Delsarte–Yudin and Cohn–Woo three-point bounds for 24 particles on the sphere S¹³ with the logarithmic repulsion −ln r

N = 24 classical particles lie on the unit sphere in ℝ¹⁴, and r is the chord between two. The energy E sums −ln r over all 276 pairs, and E₀ is its minimum.

Bounds are rounded outwards (lower ones down, upper ones up). The percentages that pairs and triples leave or close come from the printed bounds.

With t = x·y = 1 − r²/2, a pair has f(t) = −½ ln(2 − 2t). The zonal polynomials of S¹³ are P₁ = t, P₂ = (14t² − 1)/13, P₃ = (16t³ − 3t)/13, P₄ = (96t⁴ − 32t² + 1)/65, … By the addition theorem, each structure factor S_k = 1 + (1/12) Σ_pairs P_k(t) is a sum of squares. For h = Σ c_k P_k,
E = 288 c₀ − 12 h(1) + Σ_pairs (f − h) + 12 Σ_(k≥1) c_k S_k,
so E₀ ≥ 288 c₀ − 12 h(1) if h ≤ f and c₁, c₂, … ≥ 0.

Where should h touch f? The uniform moments are ⟨t^j⟩ = 0, 1/14, 0, … If S₁ to S_m vanished, a particle's 23 partners would have Σ t^j = 24⟨t^j⟩ − 1 = −1, 5/7, −1, … up to j = m. Rule m, the Gauss or Radau quadrature for these sums, puts w partners at each root t of a polynomial. As f's derivatives are nonnegative, its Hermite interpolant there is an h ≤ f. Each has c_k ≥ 0, and proves E₀ ≥ 12 Σ w f. The last column is the rule's own 1 + Σ w P_(m+1)(t), which no real configuration can make negative. All entries are calculated from the unrounded t and w.
m | polynomial | t (w) | f(t) | lower bound | S_(m+1)
1 | 23t + 1 | −1/23 (23) | −0.3679 | −101.53 | −0.72
2 | (t + 1)(77t + 1) | −1 (0.71), −0.013 (22.29) | −0.6931, −0.3530 | −100.335 | 0.36
At m = 3, 63t² + 91t + 2 has a root outside (−1, 1). Rule 2 has S₄ = 2.1, S₅ = 0.27, S₆ = 1.6, S₇ = 0.30, S₈ = 1.7, and nothing negative up to k = 14, so by duality those degrees add nothing.

For an explicit h of degree 2, round the nodes to −1, 0, 0 (doubled where h is tangent). Calculated unrounded and shown to 5 decimals, f's divided differences are
order 0: −0.69315, −0.34657, −0.34657
order 1: 0.34657, 0.5
order 2: 0.15343
h = −0.69315 + 0.34657(t + 1) + 0.15343(t + 1)t
= −0.34657 + 0.5t + 0.15343t²
= −0.33561 + 0.5 P₁ + 0.14247 P₂.
Here f − h = (t + 1)t² f⁽³⁾(ξ)/6 ≥ 0, h(1) = 0.3069 and E₀ ≥ −100.34.

Could real particles follow rule 2? Call its shells A, B. The polynomials ℓ_a = Σ ℓ_ak P_k that are 1 on shell a and 0 on the others are −0.0132 − 1.0132 P₁, 1.0132 + 1.0132 P₁. Sums of their products would be uniform averages, so a pair in shell c, at t, would carry 24 Σ ℓ_ak ℓ_bk P_k(t)/n_k − ℓ_a(1)δ_bc − ℓ_b(1)δ_ac triangles with the other sides a and b, where n_k = 1, 14 counts harmonics. The table uses the unrounded t and ℓ.
ab on c | Gram determinant | count
AA on A | −4 | 0.297
AB on A | −1.026 | −0.587
BB on A | −0.001 | 22.876
AA on B | −1.026 | −0.019
AB on B | −0.001 | 0.729
BB on B | 0.999 | 20.56
The count is negative for AB on A and AA on B. The count is positive, although a negative determinant forbids the triangle, for AA on A, BB on A and AB on B.

For three distinct particles x, y, z let u = x·y, v = x·z, p = y·z − uv and q = (1 − u²)(1 − v²). The zonal polynomials of the azimuths about x become Q₀ = 1, Q₁ = p, Q₂ = (13p² − q)/12, Q₃ = (5p³ − pq)/4, Q₄ = (85p⁴ − 30p²q + q²)/56, Q₅ = (323p⁵ − 170p³q + 15pq²)/168, … Averaged over triples, M_k[i, j] = 22⟨u^i v^j Q_k⟩ + ⟨u^(i+j) (1 − u²)^k⟩ is positive semidefinite, by the same addition theorem, and the Gram determinant requires q ≥ p². A semidefinite program adds this up to total degree D, and interval arithmetic verifies its bound.
D | moments | nearest shells t (w) with w > 0.06, uncertified | lower bound | seconds
4 | 10 | −1 (0.7), −0.02 (21.6), 0.09 (0.7) | −100.311 | 0.1
6 | 22 | −0.95 (0.8), −0.04 (5.6), 0 (16.6) | −100.276 | 0.3
8 | 40 | −1 (0.5), −0.97 (0.2), −0.3 (1), −0.002 (21.3) | −100.2373 | 0.8
10 | 66 | −1 (0.6), −0.25 (1.4), 0 (21) | −100.2370 | 0.7
12 | 101 | −1 (0.6), −0.25 (1.4), 0 (21) | −100.2369 | 1.8
14 | 146 | −1 (0.6), −0.25 (1.4), 0 (21) | no gain | 5.9

The best of 1000 numerical descents has, numerically, 2 kinds of site (12 + 12). Its pairs lie at t = −1 (×6), −1/2 (×12), 0 (×258), where f = −0.6931, −0.5493, −0.3466. Its verified energy gives −100.2369 ≤ E₀ ≤ −100.1665. Random positions average −90.14, so the correlation energy (the amount that the upper bound saves) is 10.03. Pairs alone leave 1.7% of the correlation energy. Triples close 14.2% of that at D = 4, 35.0% at D = 6, 58.0% at D = 8, 58.2% at D = 10, 58.2% at D = 12 and 58.2% at D = 14, leaving 0.70%.

At D = 6 the gain over pairs (uncertified) falls to 9% without M₁ and 16% without M₂. It stays above 95% without any one of q ≥ p², M₀ and M₃. At D = 14, S₁ to S₄ are 0, 0.021, 0.41, 2.0 in the relaxed optimum (where 0 means under 10⁻⁴) and 0, 0.038, 0.46, 1.8 in the trial. On the trial, the certificate's slack comes from M₂ (81%), pairs off the contacts (9%), penalized triangles (8%) and smaller terms (2%). No pair's slack can exceed the gap, so interval bounds on it show that a ground state has every r ≥ 0.63.